Ising model on the rhombohedral lattice of chains, with J₁, J₂ and J₃

The infinite rhombohedral lattice of chains consists of the integer points (x, y, z) with x − y ≡ z mod 3, with metric R² = 10x² + 10xy + 10y² + z². Each site has a spin σ = ±1, and H = Σ J σᵢσⱼ, counting each pair once, with couplings labelled by symmetry class.

class | R² | example | pairs per site
1 | 9 | (0,0,0) to (0,0,3) | 1
2 | 11 | (0,0,0) to (1,0,1) | 3
3 | 14 | (0,0,0) to (0,1,2) | 3

Bound the ground-state energy per site, E₀, for (J₁, J₂, J₃) = (−2, −1, 1), (3, −3, 1) and (−4, 3, 1).

With spatial averages C = ⟨σᵢσⱼ⟩, the energy per site is E = J₁C₁ + 3J₂C₂ + 3J₃C₃. An inequality that holds in every state of a small cluster can be averaged over all the cluster's symmetry images. That makes it a linear constraint on these moments in any configuration, periodic or not. Below, a, b, c, … are the values on a cluster's sites, in order, and brackets give the classes of their pairs. Each step adds a constraint that the last optimum violates, and minimizes E again. The steps were picked from a wider search, with the final certificate known.

For (−2, −1, 1), E = −2C₁ − 3C₂ + 3C₃. Term by term, E ≥ −8 at the moments (C₁, C₂, C₃) = (1, 1, −1).
On the triangle a (0,0,0), b (1,0,1), c (0,0,3) [ac in class 1; ab in 2; bc in 3], ⟨(b+c−a)²⟩ = 3 − 2C₁ − 2C₂ + 2C₃ ≥ 1, as the sum is odd, so L₁ = 1 − C₁ − C₂ + C₃ ≥ 0. It was −2 at the last optimum; now linear programming gives E ≥ −4 at (−1, 1, −1).
On the triangle a (0,0,0), b (1,0,1), c (0,1,2) [ab, bc in 2; ac in 3], (a−b+c)² ≥ 1 gives L₂ = 1 − 2C₂ + C₃ ≥ 0. It was −2; now E ≥ −3 at (0, 0, −1).
The certificate is E + 3 = 2L₁ + (1/2)L₂ + (1/2)(1 + C₃), in which no term is negative. From above, a search of periodic cells suggests σ = −1 only where z ≡ 0, 1 mod 4 (4-site cell). Per cell 2 of 4, 6 of 12 and 12 of 12 pairs are antiparallel, which matches the optimum, so E₀ = −3.
Relative to the ordering energy (a uniformly random configuration’s energy minus this one’s), 3, the gap went 167%, 33%, 0, and dropping one constraint reopens it to 67% (L₁) or 33% (L₂). For general couplings the multipliers are −J₁ on L₁, (J₁ − 3J₂)/2 on L₂ and (J₁ + 3J₂ + 6J₃)/2 on (1 + C₃). Varying J₂ alone, the proof holds for −4/3 ≤ J₂ ≤ −2/3. Below −4/3 the structure is beaten by σ = +1 everywhere, with moments (1, 1, 1).

For (3, −3, 1), E = 3C₁ − 9C₂ + 3C₃. With L₁ and L₂, E ≥ −9 at (−1, 1, 1).
On the sites of L₁, (a−b+c)² ≥ 1 gives L₃ = 1 + C₁ − C₂ − C₃ ≥ 0. It was −2; now E ≥ −7 at (−1, 1/3, −1/3).
The certificate is E + 7 = 4L₂ + L₃ + 2(1 + C₁). Take σ = −1 only where x + z ≡ 0 mod 2 (2-site cell). Per cell 2 of 2, 2 of 6 and 4 of 6 pairs are antiparallel, which matches the optimum, so E₀ = −7.
Relative to the ordering energy, 7, the gap went 29%, 0, and dropping one constraint reopens it to 114% (L₂) or 29% (L₃). The simpler choice of σ = +1 everywhere has moments (1, 1, 1), so the certificate's nonzero term is 1 + C₁ = 2, and it lies 2·2 = 4 above the lower bound.

For (−4, 3, 1), E = −4C₁ + 9C₂ + 3C₃. With L₁ to L₃, E ≥ −16 at (1, −1, −1).
On the sites of L₂, (a+b+c)² ≥ 1 gives L₄ = 1 + 2C₂ + C₃ ≥ 0. It was −2; now E ≥ −10 at (1, −1, 1).
On the sites of L₁, (a+b−c)² ≥ 1 gives L₅ = 1 − C₁ + C₂ − C₃ ≥ 0. It was −2; now E ≥ −8 at (1, −1/3, −1/3).
The certificate is E + 8 = 4L₄ + L₅ + 3(1 − C₁). Take σ = −1 only where y ≡ 0 mod 2 (2-site cell). Per cell 0 of 2, 4 of 6 and 4 of 6 pairs are antiparallel, which matches the optimum, so E₀ = −8.
Relative to the ordering energy, 8, the gap went 100%, 25%, 0, and dropping one constraint reopens it to 100% (L₄) or 25% (L₅). For general couplings the multipliers are J₂ + J₃ on L₄, J₂ − 2J₃ on L₅ and 2J₃ − J₁ − J₂ on (1 − C₁). Varying J₃ alone, the proof holds for −1/2 ≤ J₃ ≤ 3/2. Below −1/2 the structure is beaten by σ = −1 only where z ≡ 0 mod 2 (2-site cell), with moments (−1, −1, 1).

The searches whose results were kept took under 0.01 s, with candidate clusters and inequalities already listed.